Bounds on ground-state correlations in the spinless t–V model on a chain with triangles, four-rings and four sites per cell at n = 1/2

Spinless fermions move on an infinite one-dimensional lattice with sites A, B, C and D in each cell. Each cell's bonds, with the far end's cell offset in brackets, are of five types:
  α: A–C
  β: A–D
  γ: B–C
  δ: C–D
  ζ: C–D(1), D–C(1)
Coordination numbers are 2 for A, 1 for B, 5 for C, and 4 for D.

  H = Σ_bonds [−t T_ij + V q_i q_j],

with T_ij = c†_i c_j + h.c. and q_i = n_i − ½. Here t = 1 and V = 3. There are n = 1/2 fermions per site, or 2 per cell, and e is the ground-state energy per site. What can be proved about ⟨q(A0) q(C0)⟩ and ⟨q(B0)⟩ and about other local means, in any ground state averaged over the translations and point symmetries of H? Sites are named by position, so B1 is site B of cell 1.

Bounds and proved ranges are rounded outwards (lower ends down, upper ends up). Percentages and ratios come from the printed numbers.

The state's expectation values (moments) have the given density, and obey four more kinds of constraint. Minimizing and maximizing a mean over all symmetric moments that do so is a semidefinite program, whose dual certifies the range.

Positivity: ⟨O†O⟩ ≥ 0 for every O on one bond, and for all linear combinations of the following. Operators are taken from windows: those of radius 0 to 3, counted in bonds, around the sites C0 D1 hold 2, 9, 17 and 25 sites. The largest supplies c_i. That of radius 1 supplies n_i; c†_i c_j; c_i c_j; q_i c_j. Here a pair i, j is a bond. Adjoints are included. Positivity is also imposed for all O on the sites A0 B0 C0 D0 C1 D1. These involve 790 moments and give e ≥ −1.1161.

Energy: a ground state lies below every trial state. Uncorrelated sites, filled at random, have energy 0. A Hartree–Fock state in a doubled cell (densities that differ by up to 0.77 on equivalent sites) gives e ≤ −1.0452. Matrix-product states of bond dimension 16, 40 and 100 give e ≤ −1.0741, −1.0752 and −1.0753. So the moments' energy is held below −1.0753.

Stationarity: ⟨[H, O]⟩ = 0 for every number-conserving O. A search among O of low degree gave 33 independent equations with no new moments, raising the bound to −1.1147. Of six simple examples, the three most violated without stationarity follow.
O = c†_i c_j − h.c., with i = D0, j = C0, gives after merging equivalent terms
  −2⟨q(C0)⟩ + 2⟨q(D0)⟩ − ⟨T(A0,C0)⟩ + ⟨T(A0,D0)⟩ + ⟨T(B0,D0)⟩ − 2⟨T(C0,C1)⟩ + 2⟨T(D0,D1)⟩ − 3⟨q(B0) T(C0,D0)⟩ + 6⟨q(C1) T(C0,D0)⟩ − 6⟨q(D1) T(C0,D0)⟩ = 0.
From the best trial state's unrounded means these terms are about 0.12498, 0.11630, −0.28855, 0.75671, −0.17841, 0.06550, −0.12308, −0.28125, −0.01104 and −0.18120, with sum −0.00004. Without stationarity, the moments found at the lowest and highest ⟨q(A0) q(C0)⟩ make it −0.28 and 0.14.
O = c†_i c_j − h.c., with i = D0, j = A0, gives after merging equivalent terms
  −2⟨q(A0)⟩ + 2⟨q(D0)⟩ − ⟨T(A0,C0)⟩ + ⟨T(C0,D0)⟩ − 2⟨T(A0,C1)⟩ + 6⟨q(C1) T(A0,D0)⟩ = 0.
From the best trial state's unrounded means these terms are about 0.20, 0.12, −0.29, 0.17, 0.01 and −0.21, which cancel to two decimals. Without stationarity, the moments found at the lowest and highest ⟨q(A0) q(C0)⟩ make it −0.06 and 0.14.
O = c†_i c_j − h.c., with i = C0, j = B0, gives after merging equivalent terms
  −2⟨q(B0)⟩ + 2⟨q(C0)⟩ − ⟨T(A0,B0)⟩ − ⟨T(B0,D0)⟩ − 2⟨T(B0,D1)⟩ + 3⟨q(A0) T(B0,C0)⟩ + 3⟨q(D0) T(B0,C0)⟩ + 6⟨q(D1) T(B0,C0)⟩ = 0.
From the best trial state's unrounded means these terms are about −0.2038, −0.1250, 0.0774, 0.1784, −0.0442, −0.2131, 0.2015 and 0.1288, which cancel to four decimals. Without stationarity, the moments found at the lowest and highest ⟨q(A0) q(C0)⟩ make it 0.07 and −0.11.

Stability: the state is a ground state of H − μN for some chemical potential μ, so ⟨O†[H − μN, O]⟩ ≥ 0. This is imposed for linear combinations of one-site operators from the window of radius 1. Since μ is unknown, they have to conserve N. For Hermitian O it is the sum rule ⟨[O, [H, O]]⟩ ≥ 0:
  O = q(A0) gives ⟨T(A0,C0)⟩ + ⟨T(A0,D0)⟩ ≥ 0.

The table has the proved ranges as constraints are added, and then as some are weakened again.
constraints | ⟨q(A0) q(C0)⟩ | ⟨q(B0)⟩ | seconds
single bonds and energy | −0.250 to 0.250 | −0.500 to 0.500 | <0.1
positivity and energy | −0.181 to 0.124 | −0.252 to 0.344 | 3
+ stationarity | −0.164 to 0.112 | −0.204 to 0.305 | 3
+ stability | −0.164 to 0.112 | −0.204 to 0.305 | 3
all four, with the mean-field ceiling −1.0452 | −0.186 to 0.147 | −0.286 to 0.363 | 3
no energy ceiling | −0.250 to 0.250 | −0.491 to 0.490 | 3
no energy ceiling and no stability | −0.250 to 0.250 | −0.492 to 0.492 | 2
For ⟨q(A0) q(C0)⟩, stationarity narrows the range by 10%. With no ceiling it is 1.8 times as wide. For ⟨q(B0)⟩, stationarity narrows the range by 15%. With no ceiling it is 1.9 times as wide.

With all constraints, the proved ranges are these, beside uncertified values.
mean | bonds apart | proved range | best trial state | mean field
⟨q(B0)⟩ | 0 | −0.204 to 0.305 | 0.102 | 0.029
⟨q(A0)⟩ | 0 | −0.296 to 0.220 | −0.098 | −0.046
⟨q(D0)⟩ | 0 | −0.217 to 0.242 | 0.058 | 0.024
⟨q(C0)⟩ | 0 | −0.243 to 0.193 | −0.062 | −0.007
⟨T(C0,D1)⟩ | 1 | 0.123 to 0.424 | 0.255 | 0.274
⟨T(B0,C0)⟩ | 1 | 0.313 to 0.844 | 0.724 | 0.576
⟨T(A0,C0)⟩ | 1 | 0.099 to 0.444 | 0.289 | 0.325
⟨T(C0,D0)⟩ | 1 | 0.011 to 0.313 | 0.172 | 0.092
⟨T(A0,D0)⟩ | 1 | 0.377 to 0.860 | 0.757 | 0.615
⟨T(B0,D1)⟩ | 2 | −0.166 to 0.190 | 0.022 | 0.013
⟨q(A0) q(C0)⟩ | 1 | −0.164 to 0.112 | −0.041 | −0.130
⟨q(C0) q(D0)⟩ | 1 | −0.143 to 0.127 | 0.003 | 0.094
⟨q(C0) q(D1)⟩ | 1 | −0.189 to −0.056 | −0.092 | −0.117
⟨q(A0) q(D0)⟩ | 1 | −0.229 to −0.048 | −0.199 | −0.204
⟨q(B0) q(C0)⟩ | 1 | −0.229 to −0.123 | −0.195 | −0.202
⟨q(D0) q(D1)⟩ | 2 | −0.157 to 0.157 | −0.012 | −0.103

The ranges prove, for instance, ⟨T(A0,D0)⟩ > ⟨T(C0,D0)⟩. They exclude none of the mean-field values. The energy itself is known to 3.7% of the 1.0753 gained over the uncorrelated sites: −1.1147 ≤ e ≤ −1.0753.